The monomer–dimer gas on the honeycomb lattice with two types of bond

The infinite honeycomb lattice has sites A and B in each cell (r₁,r₂). With a bare letter meaning cell 0, the bonds of type 1 are the translates of A–B and A–B(−1,0); those of type 2 are the translates of A–B(0,−1). Dimers cover bonds, no two sharing a site, with activity z on type 1 and 2z on type 2, where z = 1/4. Bound the pressure p = lim (ln Z)/N per site.

Bounds are rounded outwards (lower ones down, upper ones up). Gaps and percentages come from the printed numbers.

By Heilmann–Lieb the matching polynomial's roots are real, with squares x ≤ 4×3 = 12, as a path continues along bonds of total weight at most 3. So p is the mean of g(x) = ½ ln(1 + (1/4)x), whose derivatives alternate in sign. By Godsil, ⟨xᵏ⟩ counts closed walks of length 2k on the tree of self-avoiding paths, each outward step weighted by its activity over z.

From any site, the paths of 1, 2, … steps weigh 4, 10, 26, 66, 170, and the closed walks of 2, 4, … steps 4, 4² + 2×3 + 2×2 = 26, 4³ + 2×4×10 + 2×3² + 2×2² + 26 = 196, then 1590 and 13484.
With one ring of 6 bonds per cell, of total weight 4, the mean first departs from that on the tree of all non-reversing paths at k = 6: 117836 − 12×4/2 = 117812.

For k = 0, 1, …, the moments mₖ = ⟨xᵏ⟩ begin 1, 4, 26, 196, 1590, 13484, 117812, 1051544. The means of (12 − x)xᵏ begin 8, 22, 116, 762, 5596, 43996.

A Gauss, Radau or Lobatto rule replaces the spectrum by a few weighted nodes with the same moments up to order K, fixing none, one or both ends of x's range as nodes. The others are the roots of a polynomial that is orthogonal under the weight which vanishes at those ends. The rule integrates a Hermite interpolant of g, whose remainder has one sign, so rules with a node at 0 give lower bounds and the others upper bounds.
K = 1: Lobatto gives (2/3) g(0) + (1/3) g(12), so p ≥ 0.231.
   Gauss gives g(4), so p ≤ 0.347.
K = 2: Radau gives (5/13) g(0) + (8/13) g(13/2), so p ≥ 0.296.
   Radau gives (32/37) g(11/4) + (5/37) g(12) ≈ 0.226 + 0.094, so p ≤ 0.320.
K = 3: Lobatto gives (37/116) g(0) + 0.62022 g(58/11) + (9/148) g(12) ≈ 0 + 0.26074 + 0.04215, so p ≥ 0.3028.
   Gauss, from the roots of 5x² − 46x + 54, gives 0.5932 g((23 − √259)/5) + 0.4068 g((23 + √259)/5) ≈ 0.0880 + 0.2204, so p ≤ 0.3084.
K = 4: Radau, from the roots of 27x² − 316x + 731, gives (169/731) g(0) + 0.4776 g(3.174) + 0.29124 g(8.5296) ≈ 0 + 0.13950 + 0.16627, so p ≥ 0.3057.
   Radau, from the roots of 111x² − 886x + 827, gives 0.5224 g(1.079) + 0.45025 g(6.9026) + (169/6179) g(12) ≈ 0.0624 + 0.2257 + 0.0190, so p ≤ 0.3071.
K = 5: Lobatto, from the roots of 827x² − 8680x + 17123, gives 0.2042 g(0) + 0.44172 g(2.6334) + 0.341344 g(7.86233) + 0.01275 g(12) ≈ 0 + 0.111716 + 0.185533 + 0.008838, so p ≥ 0.30608.
   Gauss, from the roots of 169x³ − 2432x² + 8753x − 4904, gives 0.40560 g(0.68412) + 0.379485 g(4.72004) + 0.2149184 g(8.986367) ≈ 0.032019 + 0.147872 + 0.126545, so p ≤ 0.30644.
K = 6: Radau, from the roots of 2452x³ − 41135x² + 195456x − 229519, gives 0.15952 g(0) + 0.357678 g(1.75414) + 0.314013 g(5.76383) + 0.168788 g(9.25814) ≈ 0 + 0.065030 + 0.140111 + 0.101131, so p ≥ 0.306272.
   Radau, from the roots of 20978x³ − 277837x² + 894564x − 429569, gives 0.37075 g(0.58016) + 0.364603 g(4.14143) + 0.259054 g(8.52263) + 0.00559263 g(12) ≈ 0.025107 + 0.129556 + 0.147822 + 0.003877, so p ≤ 0.306362.

Gaps are relative to the last row's midpoint, p ≈ 0.306, and K = 9 is skipped.
K | p ≥ | p ≤ | gap/p
6 | 0.306272 | 0.306362 | 0.029%
7 | 0.306292 | 0.306318 | 0.0085%
8 | 0.3063052 | 0.3063118 | 0.0022%
10 | 0.30630766 | 0.30630816 | 0.00016%
11 | 0.30630777 | 0.30630792 | 4.9×10⁻⁵%
These rules and 16 exact moments took 0.05 s. The Mayer series begins 1/2 − 13/32 + 49/96 − 795/1024 ≈ −0.1722, with growing terms from the second on. Over a range of z, K = 8 gives:
z | p ≥ | p ≤
1/16 | 0.105440 | 0.105441
1/8 | 0.185534 | 0.185535
1/4 | 0.306305 | 0.306312
1/2 | 0.47170 | 0.47183
1 | 0.6794 | 0.6805
5/2 | 1.0061 | 1.0139

The covered share of the sites is ρ = ⟨zx/(1 + zx)⟩. Its derivatives in x alternate too, and the rules without the top node are Padé approximants. These are the first few.
ρ ≤ 4z/(1 + 4z) = 0.5000
ρ ≥ 8z/(2 + 13z) ≥ 0.3809
ρ ≤ (20z + 54z²)/(5 + 46z + 54z²) ≤ 0.4214
ρ ≥ (108z + 562z²)/(27 + 316z + 731z²) ≥ 0.4095
ρ ≤ (676z + 5334z² + 4904z³)/(169 + 2432z + 8753z² + 4904z³) ≤ 0.4134
K = 11 gives 0.4125399 ≤ ρ ≤ 0.4125417. The Bethe approximation, which ignores rings, gives p ≈ 0.3063028, and that lies 0.0016% of p below the lower bound.